Bazley's bounds for two anyons with statistics parameter 2/5 in a trap, with inverse-quartic repulsion

Two anyons in a plane gain the phase exp(iπα), α = 2/5, on exchange, and their wavefunction vanishes at contact. They have H = ½(p₁² + p₂² + r₁² + r₂²) + V in oscillator units, with V = 30/r⁴ at distance r. E is the second level with relative angular momentum α and an unexcited centre of mass.

Bounds are rounded outwards (lower ones down, upper ones up). Gaps come from the printed numbers.

Write the state as f(r) times the free r^(2/5) exp(−r²/4). On f, H = 12/5 + K + V, and means ⟨…⟩ have the weight r^(9/5) exp(−r²/2). Here Krᵏ = k rᵏ − k(k + 4/5) rᵏ⁻², so Kr² = −28/5 + 2r². ⟨Krᵏ⟩ = 0 gives ⟨r²⟩ = 14/5, ⟨r⁴⟩ = 336/25, ⟨r⁶⟩ = 11424/125 and ⟨r⁸⟩ = 502656/625.

K has eigenfunctions f₀ = 1 and f₁ = 1 − (5/14)r², at 0 and 2, and ⟨f₁²⟩ = ⟨1 − (5/7)r² + (25/196)r⁴⟩ = 1 − 2 + 12/7 = 5/7. If P projects on the first n, Schwarz's inequality gives Bazley's V ≥ P(PV⁻¹P)⁻¹P. K plus this smaller operator is an n × n matrix with all other levels untouched, so its levels are lower bounds. V⁻¹ = r⁴/30 needs
⟨f₀|r⁴|f₀⟩ = ⟨r⁴⟩ = 336/25
⟨f₀|r⁴|f₁⟩ = ⟨r⁴ − (5/14)r⁶⟩ = 336/25 − 816/25 = −96/5
⟨f₁|r⁴|f₁⟩ = ⟨r⁴ − (5/7)r⁶ + (25/196)r⁸⟩ = 336/25 − 1632/25 + 17952/175 = 1776/35.
Normalized, V⁻¹ ≈ [[0.4480, −0.7573], [−0.7573, 2.368]], which is inverted before rounding.
For n = 2, inverting and adding K gives [[4.858, 1.554], [1.554, 2.919]], with second eigenvalue 3.8885 + √(0.9695² + 1.554²) ≈ 5.720. Merging all its eigenvalues, 2.057 and 5.720, with the untouched 4, 6, … leaves E − 12/5 ≥ 4.000.

Against the weight's r^(9/5), ⟨r⁻⁴⟩ diverges, so first-order theory gives no upper bound. Here are the bounds on E − 12/5, with gaps relative to V's shift of this level, about 2.46.
n | lower | below the final upper bound
2 | 4.000 | 19%
3 | 4.138 | 13%
4 | 4.266 | 8.0%
8 | 4.448 | 0.59%
16 | 4.46213 | 0.015%
32 | 4.462426 | 0.0029%
The last step divides the gap by 0.015/0.0029 ≈ 5.2. Inner projections and Rayleigh–Ritz on 24 powers of r, odd ones included and the trial ones starting at r (0.22 s), give 4.46249605 ≤ E − 12/5 ≤ 4.46249621. Altogether 6.86249605 ≤ E ≤ 6.86249621.